The best shape of cluster for the extended Hubbard model on the edge-centred cubic lattice at n = 5/8

Spin-½ electrons move on an infinite three-dimensional lattice with sites A, B, C and D in each cell. Each cell's bonds, with the far end's cell offset in brackets, are A–B, A–C, A–D, B–A(1,0,0), C–A(0,1,0), D–A(0,0,1). Coordination numbers are 6 for A, and 2 for B, C and D.

  H = Σ_bonds [−t T_ij + V n_i n_j] + Σ_sites U d_i,

with T_ij = Σ_σ (c†_iσ c_jσ + h.c.), n_i = n_i↑ + n_i↓ and d_i = n_i↑ n_i↓. Here t = 1, V = 1 and U = 4. There are n = 5/8 electrons per site, or 5/2 per cell, and e is the ground-state energy per site.

Which of these clusters of five sites gives the highest lower bound on e? Sites are named by position, so B100 is site B of cell (1,0,0).
  (a) A000 B000 C000 A010 A100
  (b) A000 B000 C000 A010 B010
  (c) A000 B000 C000 D000 A001
  (d) B010 C100 A110 B110 C110

Bounds are rounded outwards (lower ones down, upper ones up), and a tiny safety margin can shift even round values. Gaps come from the printed numbers.

Averaging a ground state over the lattice's symmetries keeps its energy and gives equivalent terms equal means. The equivalent sites are B ~ C ~ D. So if a cluster operator h has the same total coefficient, for each type of term, as one cell of H − μ Σ n_i, then 4e − 2.5μ = ⟨h⟩, which is at least the lowest level λ of h over all sectors of particle number and Sᶻ. Each bound has its own best μ, and a cluster's means refer to a mixture of the lowest states of h with the right density. A cell has six bonds, so with the sites numbered as listed, equal weights are:
cluster | bonds | shape | weight of a bond | of a site (A, B)
(a) | 12 13 25 34 | path | 3/2 | 1/3, 3/2
(b) | 12 13 34 45 | path | 3/2 | 1/2, 1
(c) | 12 13 14 45 | tree | 3/2 | 1/2, 1
(d) | 13 23 34 35 | star | 3/2 | 1, 3/4

Upper bounds come from trial states. Uncorrelated sites, filled at random so as to minimize just the on-site terms, have energy 75/128. A Hartree–Fock state in a doubled cell (local spins up to 0.44, hardly any net spin, densities that differ by up to 0.48 on equivalent sites) gives e ≤ −0.3914. Separate rods holding 5/6 of the bonds, in matrix-product states of bond dimension 50, give e ≤ −0.3336. A gap is the distance from a lower bound to −0.3914, relative to the energy 75/128 + 0.3914 ≈ 0.9773 gained over the uncorrelated sites.

Each bound is at its best μ. N lists the particle numbers in one optimal mixture, with uncertified probabilities.
cluster | equal weights | optimized weights | gap | N | seconds
(a) | −1.0671 | −1.0223 | 65% | 3 (0.94), 4 (0.06) | 0.2
(b) | −1.1143 | −1.0330 | 66% | 3 (0.91), 4 (0.09) | 0.2
(c) | −1.0331 | −0.9223 | 54% | 2 (0.05), 3 (0.79), 4 (0.16) | 0.3
(d) | −0.7819 | −0.7819 | 40% | 2 (0.43), 4 (0.57) | 0.1

Cluster (d) is best either way. Reweighting helps (c) most, by 0.1108.

The weights of (b), at μ = 0.88, round to
  h = −2.12(T_12 + T_45)/2 − 3.88(T_13 + T_34)/2 + 4(d_1 + d_4)/2 + 1.33(d_2 + d_5)/2 + 10.67 d_3 − 0.12(n_1 n_2 + n_4 n_5)/2 + 6.12(n_1 n_3 + n_3 n_4)/2 − 0.88(n_1 + n_4)/2 + 0.66(n_2 + n_5)/2 − 3.3 n_3.
With 0, 1, 2, … electrons the lowest levels are about 0.00, −5.02, −6.15, −6.332, −6.333, −5.36, −3.99, −1.19, 1.88, 12.75, 32.96. The proved minimum gives e ≥ [−6.3329 + 0.88 × 2.5]/4 ≥ −1.0333. A separate certificate, not shown, has less rounded coefficients, and its own minimum over all particle numbers gives −1.0330.

The weights of (c), at μ = 1.18, round to
  h = −2.22(T_12 + T_13)/2 − 2.5 T_14 − 1.28 T_45 + 4.5 d_1 − 0.5 d_5 + 3.55(d_2 + d_3)/2 + 8.45 d_4 + 3.45(n_1 n_2 + n_1 n_3)/2 + 2.17 n_1 n_4 + 0.38 n_4 n_5 − 1.77 n_1 + 0.59 n_5 − 2.46(n_2 + n_3)/2 − 1.08 n_4.
The levels are about 0.00, −4.52, −6.635, −6.639, −6.640, −6.19, −5.11, −3.13, 2.07, 14.56, 30.56. The proved minimum gives e ≥ [−6.6404 + 1.18 × 2.5]/4 = −0.9226. A separate certificate with less rounded coefficients gives −0.9223.

For (d) the weights, at μ = 1.525, round to
  h = −6(T_13 + T_23 + T_34 + T_35)/4 + 4 d_3 + 12(d_1 + d_2 + d_4 + d_5)/4 + 6(n_1 n_3 + n_2 n_3 + n_3 n_4 + n_3 n_5)/4 − 1.525 n_3 − 4.575(n_1 + n_2 + n_4 + n_5)/4.
The levels are about 0.00, −4.34, −6.940, −6.78, −6.940, −6.06, −3.74, −1.49, 0.68, 12.47, 27.80. The proved minimum gives e ≥ [−6.9403 + 1.525 × 2.5]/4 ≥ −0.7820. A separate certificate with less rounded coefficients gives −0.7819.

The gap 0.3905 of (d) splits among the terms of H by the difference of their uncertified means:
term | coefficient per site | mean in the bound | in the best trial state | part of the gap
T_ij | −1.5 | 0.8387 | 0.5155 | 0.4848
d_i on A | 1 | 0.0854 | 0.0349 | −0.0505
d_i on B, C and D | 3 | 0.0195 | 0.0202 | 0.0021
n_i n_j | 1.5 | 0.2215 | 0.1909 | −0.0459

Two shapes can share H, each adding its own λ. Pairing (d) with (a), (b) or (c) gains nothing at this precision.

Result: −0.7819 ≤ e ≤ −0.3914, a gap of 40%. The lower bound comes from the separate certificate for cluster (d).

With U and V set to zero, the optimized bounds become (a) −1.7688, (b) −1.7543, (c) −1.6778 and (d) −1.5001, so the lead is unchanged.